A donor at the centre of a square quantum well in a magnetic field

An electron between hard walls at z = 0 and 1 has H = ½(p + A)² − 1/r, with r measured from z = 0.5 on the axis, and A = 0.25(−y, x), in effective atomic units. In the continuum, enclose E, the lowest level with L_z = 0 that is even about the midplane, measured from ½π² + 0.25.

Bounds are rounded outwards (lower ones down, upper ones up), with the costs Δ rounded down, and θ and the lowest K up. Percentages come from the printed bounds, and the one after “at most” is rounded up.

With ρ the distance in the plane, 1/r ≤ 1/ρ, and dropping the diamagnetic term gives the two-dimensional level n = 1/2, E ≥ −2 − 0.25, the last term being B(L_z − 1)/2.

Subband n is sin(nπz). The next six subbands of even parity, 3, 5, 7, 9, 11 and 13, cost 8, 24, 48, 80, 120 and 168 times ½π² more than the lowest, or at least Δ = 39.4, 118, 236, 394, 592 and 829. Hydrogen's ground state and the diamagnetic inequality give ⟨1/r⟩ ≤ √(2⟨K⟩) for the whole kinetic energy K. The ratio of that bound to K's excess over the threshold falls as K grows. So in the higher subbands it is greatest at their lowest K, about 44.7, where it's √89.4/39.4 ≤ θ = 0.24. So 0.76Δ is left after the attraction. Let V(ρ) be the elements of 1/r from the lowest subband, with V₁ the diagonal one. Keeping that subband alone, the planar well of depth V₁ bounds E from above. Completing a square with each higher subband's remaining cost gives the deeper well W = V₁ + ΣV²/(0.76Δ), which bounds it from below. The table shows three of the V. Its W sums five, unrounded, and charges the rest of the variance to the sixth Δ.
ρ | 1/ρ | V₁ | V to 3 | V to 5 | V to 7 | variance of 1/r | W | 0.75/ρ + 0.45 + 0.03125ρ²
0.04 | 25.0 | 9.66 | −5.0 | 3.0 | −2.1 | 43 | 10.6 | 19.2
0.06 | 16.7 | 8.11 | −3.6 | 1.9 | −1.1 | 19 | 8.61 | 13.0
0.09 | 11.1 | 6.62 | −2.4 | 1.0 | −0.51 | 7.4 | 6.84 | 8.78
0.1 | 10.0 | 6.25 | −2.2 | 0.83 | −0.39 | 5.6 | 6.42 | 7.95
0.2 | 5.00 | 4.01 | −0.80 | 0.13 | −0.044 | 0.66 | 4.03 | 4.20
0.3 | 3.33 | 2.94 | −0.37 | 0.016 | −0.010 | 0.14 | 2.94 | 2.95
0.5 | 2.00 | 1.89 | −0.11 | −0.0082 | −0.0036 | 0.013 | 1.89 | 1.96
0.8 | 1.25 | 1.22 | −0.033 | −0.0044 | −0.0015 | 0.0011 | 1.22 | 1.41
1 | 1.00 | 0.985 | −0.017 | −0.0026 | −9.0e-4 | 3.1e-4 | 0.985 | 1.23
2 | 0.500 | 0.498 | −0.0023 | −4.1e-4 | −1.4e-4 | 5.6e-6 | 0.498 | 0.950
The last column is proved to exceed W, so E ≥ −0.25 − 0.45 − 0.75²/(2·0.5²) ≥ −1.83. The mean squared separation along z is 1·(1/12 − 0.5/π²) ≈ 0.03267, so far out V₁ ≈ 1/ρ − 0.0163/ρ³.

Fine staircases put V₁'s level between −1.4078 and −1.4008, so E ≤ −1.4008. All the V² add up to the variance of 1/r in the lowest subband, so W's sum can stop after a few terms, with the remainder charged to the next Δ:
terms | next Δ | lower | gap/binding | seconds
0 | 39.4 | −1.4468 | 3.3% | 0.5
1 | 118 | −1.4340 | 2.4% | 0.4
2 | 236 | −1.4319 | 2.2% | 0.4
3 | 394 | −1.4313 | 2.2% | 0.4
5 | 829 | −1.4309 | 2.1% | 0.4
So one subband misses at most 2.2% of the binding energy, which is taken at the upper bound. The staircases' own error is 23% of the last gap.

The one-subband state has ⟨ρ⟩ ≈ 0.721 and ⟨V₁⟩ ≈ 2.00, and ⟨V²⟩/Δ is 0.57/39.4 ≈ 0.014 for 3, 0.17/118 ≈ 0.0014 for 5, 0.087/236 ≈ 3.7e-4 for 7, 0.051/394 ≈ 1.3e-4 for 9 and 0.034/592 ≈ 5.7e-5 for 11 (uncertified).

Scaling the whole geometry, with each E measured from its own subband:
width | θ | lower | upper | gap/binding
0.3 | 0.072 | −1.82262 | −1.81575 | 0.38%
0.6 | 0.15 | −1.6081 | −1.5927 | 0.97%
0.8 | 0.2 | −1.5090 | −1.4867 | 1.5%
1 | 0.24 | −1.4309 | −1.4008 | 2.1%
1.2 | 0.29 | −1.3686 | −1.3291 | 3.0%